Casimir bounds for Fe₁₂ as a 12-site fragment of the face-centred cubic lattice

Sites 1, 3, 5, 8, 10, 12 are Fe²⁺ (s = 2); sites 2, 4, 6, 7, 9, 11 are Fe³⁺ (s = 5/2). H = Σ J Sᵢ·Sⱼ over 23 bonds (model values, cm⁻¹):
J = 30 on 2–7, 4–9, 6–11
J = 20 on 2–3, 2–8, 3–4, 3–7, 3–9, 4–5, 4–8, 4–10, 5–6, 5–9, 5–11, 6–10, 7–8, 8–9, 9–10, 10–11
J = −2 on 1–3, 3–8, 5–10, 10–12
Bound E₀, the lowest of its 7.3×10⁸ energies, by splitting H into solvable pieces.

Bounds, including those in the coupled state's steps, are rounded outwards (lower ones down, upper ones up). Gaps, the slack and its shares come from the printed numbers.

If H is a sum of pieces, E₀ is at least the sum of their lowest eigenvalues. S(A) sums the spins on the sites A, so S(A)² = Σ s(s+1) + 2Σ Sᵢ·Sⱼ. Two such spins of sizes a and b, coupled to c (written a ⊗ b → c), have S(A)·S(B) = [c(c+1) − a(a+1) − b(b+1)]/2. Images are under the 16 symmetries generated by (4 9), (6 11) and (1 12)(2 6)(3 10)(5 8)(7 11).

Minimizing each bond, E₀ ≥ −4×2×2×2 − 16×20×2×(5/2 + 1) − 3×30×(5/2)×(5/2 + 1) = −3059.5. That would need S₄·S(3,5,8,9,10) = −4×7 − 8.75 = −36.75, below its minimum −28.75.

A star is a site with some of its neighbours. A linear program shares the couplings among stars:
  15 S₄·S(3,5,8,9,10) ≥ −15×(5/2)×(21/2 + 1) = −431.25; likewise S₉·S(3,4,5,8,10)
  5 S₃·S(2,4,7,9) ≥ −5×2×(10 + 1) = −110; likewise S₁₀·S(4,6,9,11)
  5 S₅·S(4,6,9,11) ≥ −5×2×(10 + 1) = −110; likewise S₈·S(2,4,7,9)
  15 S₂·S(3,7,8) ≥ −15×(5/2)×(13/2 + 1) = −281.25; likewise S₆·S(5,10,11), S₇·S(2,3,8) and S₁₁·S(5,6,10)
  −2 S₁·S₃ ≥ −2×2×2 = −8; likewise S₁₀·S₁₂
  −2 S₃·S₈ ≥ −2×2×2 = −8; likewise S₅·S₁₀
Pairs in several pieces get their full J: 15 + 5 = 20 on 2–3, 2–8, 3–4, 4–5; 2×15 = 30 on 2–7, 4–9 (and pairs equivalent by symmetry). So E₀ ≥ −2×431.25 − 2×110 − 2×110 − 4×281.25 − 2×8 − 2×8 = −2459.5. No weights do better: ⟨Sᵢ·Sⱼ⟩ = 4 on 1–3, 3–8, 5–10, 10–12; −6 on 2–3, 3–7, 4–5, 4–8, 5–9, 6–10, 8–9, 10–11; −7.75 on 2–7, 6–11; −5 on 2–8, 3–4, 3–9, 4–10, 5–6, 5–11, 7–8, 9–10; −6.75 on 4–9 obeys all such inequalities at this energy. But it makes S(2,3,7,8)² = 29.5 + 2×(−2×6 − 7.75 − 2×5 + 4) = −22, below its minimum 0.

Adding triangles and tetrahedra:
  5 S₄·S(3,5,8,10) ≥ −5×(5/2)×(8 + 1) = −112.5; likewise S₉·S(3,5,8,10)
  5 S(2,3,7,8)² ≥ 0; likewise S(5,6,10,11)²
  7.5 S(3,4,8,9)² ≥ 0; likewise S(4,5,9,10)²
  5 S(2,3,7)² ≥ 0; likewise S(6,10,11)²
  5 S(2,7,8)² ≥ 0; likewise S(5,6,11)²
  −2 S₁·S₃ ≥ −2×2×2 = −8; likewise S₁₀·S₁₂
  −27 S₃·S₈ ≥ −27×2×2 = −108; likewise S₅·S₁₀
Pairs in several pieces get their full J: 2×10 = 20 on 2–3, 2–8; 3×10 = 30 on 2–7; 15 + 5 = 20 on 3–4, 4–5; 15 + 10 − 27 = −2 on 3–8; 2×15 = 30 on 4–9 (and pairs equivalent by symmetry). Subtract the squares' s(s+1) terms, 90×8.75 + 70×6 = 1207.5. So E₀ ≥ −2×112.5 − 2×8 − 2×108 − 1207.5 = −1664.5. Bicliques such as S(3,8)·S(2,4,7,9) gain nothing.

S(A)², S(B)² and S(A)·S(B) commute, so mixed pieces are solvable too, bonded or not:
  20 S(4,9)·S(3,5,8,10) + 15 S(4,9)² is least at 5 ⊗ 8 → 3: 20×(−45) + 15×30 = −450
  20 S(2,7)·S(3,8) + 15 S(2,7)² − S(3,8)² is least at 3 ⊗ 4 → 1: 20×(−15) + 15×12 − 20 = −140 [2 images]
  −2 S₁·S₃ ≥ −2×2×2 = −8; likewise S₁₀·S₁₂
Subtract the squares' s(s+1) terms, 90×8.75 − 4×6 = 763.5. So E₀ ≥ −450 − 2×140 − 2×8 − 763.5 = −1509.5.

Any state's mean energy bounds E₀ from above. A collinear state with 2, 4, 6, 7, 9, 11 down frustrates 2–7, 4–9, 6–11 and gives −16×100 − 4×8 + 3×187.5 = −1069.5. In a coupled state Sᵢ acts as gᵢS(A) (projection theorem), with g = 1 at first. Joining A to B adds the energy K times the product S(A)·S(B), where K = Σ J gᵢgⱼ over the bonds between them:
  Align S(1,12) to 4: g = 1/2.
  Align S(3,5,8,10) to 8: g = 1/4, inner bonds −2×2×4 = −16.
  S₂ with S₇, 5/2 ⊗ 5/2 → 2: product (6 − 8.75 − 8.75)/2 = −5.75, K = 30, energy −172.5; g scales by 1/2 and 1/2.
  S₆ with S₁₁, 5/2 ⊗ 5/2 → 2: product (6 − 8.75 − 8.75)/2 = −5.75, K = 30, energy −172.5; g scales by 1/2 and 1/2.
  S₄ with S(6,11), 5/2 ⊗ 2 → 9/2: product (24.75 − 8.75 − 6)/2 = 5, K = 0, energy 0; g scales by (8.75 + 5)/24.75 = 5/9 and 4/9.
  S(3,5,8,10) with S₉, 8 ⊗ 5/2 → 11/2: product (35.75 − 72 − 8.75)/2 = −22.5, K = 4×20×(1/4) = 20, energy −450; g scales by (72 − 22.5)/35.75 = 18/13 and −5/13.
  S(2,7) with S(4,6,11), 2 ⊗ 9/2 → 13/2: product (48.75 − 6 − 24.75)/2 = 9, K = 0, energy 0; g scales by (6 + 9)/48.75 = 4/13 and 9/13.
  S(2,4,6,7,11) with S(3,5,8,9,10), 13/2 ⊗ 11/2 → 1: product (2 − 48.75 − 35.75)/2 = −41.25, K = 8×20×(2/13)×(9/26) + 4×20×(9/26)×(5/13) + 30×(−5/13)×(5/13) = 2490/169, energy < −607.7; g scales by (48.75 − 41.25)/2 = 15/4 and −11/4.
  S(1,12) with S(2…11), 4 ⊗ 1 → 3: product (12 − 20 − 2)/2 = −5, K = −2×2×(−99/104)×(1/2) = 99/52, energy −495/52.
So E₀ ≤ −16 − 2×172.5 − 450 − 607.7 − 495/52 < −1428.2, with S = 3.

method | certified E₀ | relative gap to −1447.5
23 bonds | ≥ −3059.5 | 111%
+ 234 stars | ≥ −2459.5 | 70%
+ 20 triangles and tetrahedra | ≥ −1664.5 | 15%
+ 39 bicliques | ≥ −1664.5 | 15%
5 pieces as above | ≥ −1509.5 | 4.3%
best mixed pieces found on pairs, ≤ 6 connected sites, stars or bicliques (0.2 s) | ≥ −1507.1 | 4.1%
SDP, ⟨O†O⟩ ≥ 0 for O linear in the spins (22 moments, <0.1 s) | ≥ −1789.9 | 24%
SDP, O quadratic (486 moments, 0.3 s) | ≥ −1452.2 | 0.32%
collinear | ≤ −1069.5 | 26%
coupled | ≤ −1428.2 | 1.3%
matrix-product state (80 multiplets kept, S = 3, 5 s) | ≤ −1447.5 | 0

Uncertified ⟨Sᵢ·Sⱼ⟩, averaged over images, in the matrix-product state (coupled state in brackets): 3.02 (2.38) on 1–3, −2.36 (−2.20) on 2–3, −5.75 (−5.75) on 2–7, −2.36 (−2.20) on 2–8, −5.53 (−5.56) on 3–4, 4.00 (4.00) on 3–8, −5.53 (−5.56) on 4–5, 6.25 (6.10) on 4–9. The last split's slack, −1447.5 + 1509.5 = 62, divides among its pieces by how far their means in that state (from unrounded correlations) exceed their minima:
piece | mean | minimum | share with images
20 S(2,7)·S(3,8) + 15 S(2,7)² − S(3,8)² | −118.6 | −140 | 69%
20 S(4,9)·S(3,5,8,10) + 15 S(4,9)² | −435 | −450 | 24%
−2 S₁·S₃ | −6.0 | −8 | 6%
Rounding makes the shares total 99%.